The 3dσ level of NB¹¹⁺ at R = 1.5 bohr

An electron in ℝ³ has H = −½Δ − 7/r_A − 5/r_B in atomic units, with A and B fixed 1.5 apart. In ξ = (r_A+r_B)/1.5 and η = (r_B−r_A)/1.5, 3dσ has axial angular momentum m = 0, no node in ξ and 2 nodes in η. We enclose the 3dσ eigenvalue E.

Bounds are rounded outwards (lower ones down, upper ones up). Gaps and percentages come from the printed numbers, unless stated otherwise.

At R = 0 the level is the 3d state of charge 12, at −8. 1sσ, 2pσ and 3dσ never cross, so at large R they end at −49/2 (n = 1 on A), −25/2 (n = 1 on B) and −49/8 (n = 2 on A), 3dσ with parabolic numbers n₁ = 0, n₂ = 1. The multipole series −49/8 − 5/R − 15/(7R²) − 30/(49R³) estimates −10.592, without proof.

With E = −(8/9)p², 2r_Ar_B(H−E) splits into
X = −∂(ξ²−1)∂ + p²(ξ²−1) − 18ξ on ξ > 1 and Y = −∂(1−η²)∂ + p²(1−η²) − 3η on |η| < 1.
Let α be X's lowest eigenvalue, and β Y's third. Both grow with p, and they cancel at the p of 3dσ. So any p and λ with α ≥ λ ≥ −β prove E ≥ −(8/9)p², and the reverse inequalities prove the reverse.

For a lower bound take p = 3.5 and λ = −12.8, and put ν = 18/2p = 18/7 and x = 7(ξ−1). Expand in Laguerre functions, f = e^(−x/2) Σ cₖLₖ(x). X is the diagonal 14(k+1/2) − ν(ν−1) − 18, plus D†D with D = x d/dx + x/2 − 11/7. D†D is a sum of squares that link neighbouring k. Dropping the squares that reach k ≥ 2 can only lower X + 12.8. It leaves a diagonal tail ≥ 25.7 and this form, exact in the proof and rounded here:
−2.241c₀² + 11.76c₁² + (1.571c₀ + c₁)².
Gaussian elimination, here and below on the exact form, gives the pivots 0.229 (c₀), 1.96 (c₁). Each negative one counts an eigenvalue under λ, and with no negative pivot, α ≥ −12.8.

On series Σ (2l+1)uₗPₗ(η) of Legendre polynomials, Y − 12.8 has the form Σ [(2l+1)(l²+l−15.8)uₗ² + 3(l+1)(uₗ−uₗ₊₁)² + 12.25(l+1)(l+2)(uₗ−uₗ₊₂)²/(2l+3)]. Dropping the squares that reach l ≥ 6 leaves a tail ≥ 26.2 and this symmetric 6×6 band matrix:
l | diagonal | to l+1 | to l+2 | pivot
0 | −4.633 | −3 | −8.167 | −4.63
1 | −17.7 | −6 | −14.7 | −15.8
2 | −4.833 | −9 | −21 | 9.59
3 | 36.32 | −12 | −27.22 | 42.8
4 | 85.8 | −15 | – | 18.5
5 | 198.4 | – | – | 118
With 2 negative pivots, β ≥ 12.8 and E ≥ −(8/9)(3.5)² ≥ −10.89.

For an upper bound keep every square, but set the coefficients with k ≥ 2 or l ≥ 6 to zero, which can only raise α and β. At p = 3.43, λ = −12.9 and ν = 900/343, X + 12.9 gives
−2.501c₀² + 11.22c₁² + (1.624c₀ + c₁)² + (0.6239c₁)²,
which is about −0.22 at (c₀, c₁) = (5, −1), so α < −12.9. Y − 12.9 gives Σ [(2l+1)(l²+l−15.9)uₗ² + 3(l+1)(uₗ−uₗ₊₁)² + 11.7649(l+1)(l+2)(uₗ−uₗ₊₂)²/(2l+3)]:
l | diagonal | to l+1 | to l+2 | pivot
0 | −5.057 | −3 | −7.843 | −5.06
1 | −18.58 | −6 | −14.12 | −16.8
2 | −6.488 | −9 | −20.17 | 5.78
3 | 33.96 | −12 | −26.14 | 35.1
4 | 116.2 | −15 | – | 1.57
5 | 252.3 | – | – | −1020
With 3 negative pivots, β < 12.9 and E < −10.45.

Keeping N Laguerre and L Legendre terms, and tuning p, gives these bounds on E. The spreads are the distances between the two bounds on α, and on β, at the true p.
N | L | α spread | β spread | lower | upper | gap/(−E) | time
0 | 0 | – | – | −51.5 | none | – | 7 ms
2 | 4 | 0.006 | 3 | −12.2 | −10.0 | 21% | 8 ms
2 | 6 | 0.006 | 0.2 | −10.75 | −10.54 | 2.0% | 7 ms
2 | 8 | 0.006 | 0.002 | −10.5598 | −10.5535 | 0.060% | 9 ms
3 | 10 | 4×10⁻⁶ | 4×10⁻⁶ | −10.5542367 | −10.5542301 | 6.3×10⁻⁵% | 7 ms
4 | 12 | 3×10⁻⁸ | 4×10⁻⁹ | −10.554230881 | −10.554230853 | 2.7×10⁻⁷% | 8 ms
The first row, with no squares, solves 2p + 9/p − 81/p² = 15. With long cuts but one whole group of squares omitted, the bound is −33.4 without p²(1−η²) (216% too low), −12.7 without 3(1−η) (20% too low) and −12.2 without D†D (16% too low). The estimate −10.592 was 0.36% too low.

Uncertified, the eigenfunctions of X and Y for 3dσ have ⟨ξ⟩ = 1.186, ⟨ξ²⟩ = 1.441, ⟨η⟩ = 0.206 and ⟨η²⟩ = 0.321. So ⟨1/r_A⟩ = (4/3)(1.186 + 0.206)/(1.441 − 0.321) = 1.66, ⟨1/r_B⟩ = (4/3)(1.186 − 0.206)/(1.441 − 0.321) = 1.17. Their unrounded values give ⟨−½Δ⟩ = 6.90 and, by the virial theorem, dE/dR = 2.4.

Going through the united atom's n = 3 shell, cuts that reach a gap of 0.01% before rounding give:
level | ξ, η nodes | p | N | L | E
3sσ | 2, 0 | 2.3 | 4 | 6 | [−4.5817, −4.5813]
3pσ | 1, 1 | 2.7 | 4 | 6 | [−6.6083, −6.6080]
3pπ | 1, 0 | 2.4 | 4 | 6 | [−5.0343, −5.0341]
3dσ | 0, 2 | 3.4 | 3 | 9 | [−10.555, −10.554]
3dπ | 0, 1 | 2.9 | 3 | 7 | [−7.3924, −7.3921]
3dδ | 0, 0 | 2.5 | 3 | 5 | [−5.6268, −5.6262]
This proves 3dσ < 3dπ < 3pσ < 3dδ < 3pπ < 3sσ.